Quantum free energy of scalar vibrations on the PtS net at T = 1/4

The infinite PtS net has sites A, B, C and D in each cell (r₁,r₂,r₃). The bonds are A–B, A–B(−1,0,0), A–D(0,0,−1), A–D(−1,0,−1), B–C, B–C(0,−1,0), C–D, C–D(0,1,0) and their translates, where a bare letter means cell 0. Each site has one displacement u, with mass 1. Bonds have energy ½κ(u − u′)², with κ = 1 on every bond. With ħ and Boltzmann's constant 1, bound W, the excess of the quantum over the classical free energy per mode.

Bounds are rounded outwards (lower ones down, upper ones up), and the gaps between them come from the printed numbers.

W is the mean of g = T ln(sinh y/y), y = 2√x, over the eigenvalues x = ω² of D, the matrix of force constants. As a sum of T ln(1 + x/ν²) over Matsubara frequencies ν, g(x) has derivatives of alternating sign. The largest absolute row sum of D is 8, so x ≤ 8.

Summing the squares in a row of Dᵏ gives the diagonal of D²ᵏ.
D²: 4² + 4×1² = 20; D⁴: 20² + 4×8² + 2×2² + 8×1² = 672; D⁶: 112² + 4×56² + 2×24² + 8×12² + 8×2² + 16×1² = 27440; D⁸: 672² + 4×384² + 2×212² + 8×108² + 8×32² + 16×16² + 6×4² + 28×2² + 8×1² = 1237112.

For k = 0, 1, …, the moments mₖ = ⟨xᵏ⟩ begin 1, 4, 20, 112, 672, 4224, 27440, 182592. The means of (8 − x)xᵏ begin 4, 12, 48, 224, 1152, 6352.

A Gauss, Radau or Lobatto rule replaces the spectrum by a few weighted nodes with the same moments up to order K, fixing none, one or both ends of x's range as nodes. The others are the roots of a polynomial that is orthogonal under the weight which vanishes at those ends. The rule integrates a Hermite interpolant of g, whose remainder has one sign, so rules with a node at 0 give lower bounds and the others upper bounds.
K = 1: Lobatto gives (1/2) g(0) + (1/2) g(8), so W ≥ 0.403.
   Gauss gives g(4), so W ≤ 0.481.
K = 2: Radau gives (1/5) g(0) + (4/5) g(5), so W ≥ 0.456.
   Radau gives (4/5) g(3) + (1/5) g(8) ≈ 0.306 + 0.162, so W ≤ 0.468.
K = 3: Lobatto gives (1/8) g(0) + (3/4) g(4) + (1/8) g(8) ≈ 0 + 0.3600 + 0.1010, so W ≥ 0.4610.
   Gauss, from the roots of x² − 8x + 12, gives (1/2) g(2) + (1/2) g(6) ≈ 0.136507 + 0.327094, so W ≤ 0.4637.
K = 4: Radau, from the roots of 3x² − 28x + 56, gives (1/14) g(0) + 0.5587768 g((14 − 2√7)/3) + 0.3697946 g((14 + 2√7)/3) ≈ 0 + 0.207768 + 0.254680, so W ≥ 0.46244.
   Radau, from the roots of 3x² − 20x + 24, gives 0.3697946 g((10 − 2√7)/3) + 0.5587768 g((10 + 2√7)/3) + (1/14) g(8) ≈ 0.082024 + 0.323340 + 0.057693, so W ≤ 0.46306.
K = 5: Lobatto, from the roots of 3x² − 24x + 40, gives (1/20) g(0) + 0.4500 g((12 − 2√6)/3) + 0.4500 g((12 + 2√6)/3) + (1/20) g(8) ≈ 0 + 0.141500 + 0.280811 + 0.040385, so W ≥ 0.46269.
   Gauss, from the roots of x³ − 12x² + 40x − 32, gives 0.2500 g(4 − 2√2) + (1/2) g(4) + 0.2500 g(4 + 2√2) ≈ 0.04288 + 0.24003 + 0.17996, so W ≤ 0.46287.
K = 6: Radau, from the roots of 8x³ − 105x² + 404x − 424, gives (3/106) g(0) + 0.3088496 g(1.71164) + 0.4544098 g(4.44107) + 0.2084387 g(6.97229) ≈ 0 + 0.073832 + 0.236612 + 0.152354, so W ≥ 0.462798.
   Radau, from the roots of 8x³ − 87x² + 260x − 184, gives 0.20844 g(1.0277) + 0.454410 g(3.55893) + 0.308850 g(6.28836) + (3/106) g(8) ≈ 0.031791 + 0.198972 + 0.209217 + 0.022860, so W ≤ 0.462840.

Gaps are relative to the last row's midpoint, W ≈ 0.463, and K = 9 is skipped.
K | W ≥ | W ≤ | gap/W
6 | 0.462798 | 0.462840 | 0.0091%
7 | 0.462815 | 0.462828 | 0.0028%
8 | 0.4628209 | 0.4628245 | 0.00078%
10 | 0.46282267 | 0.46282301 | 7.3×10⁻⁵%
These rules and 16 exact moments took 0.1 s. The Wigner–Kirkwood series begins 2/3 − 4/9 + 256/405 − 256/225 ≈ −0.2835, with growing terms from the second on. At K = 8, knowing only x ≤ 16 gives W ≤ 0.4628261, and having no ceiling W ≤ 0.4628276, which multiply the gap by 1.4 and 1.9.

Doubling the mass of every D changes the moments to 1, 7/2, 16, 83, 925/2, …, and K = 10 then gives 0.41393998 ≤ W′ ≤ 0.41394025. The reduced isotopic partition-function ratio r per D has ln r = 4(W − W′)/T, so 0.7821187 ≤ ln r ≤ 0.7821285, where Bigeleisen and Mayer's first-order formula gives 1.33.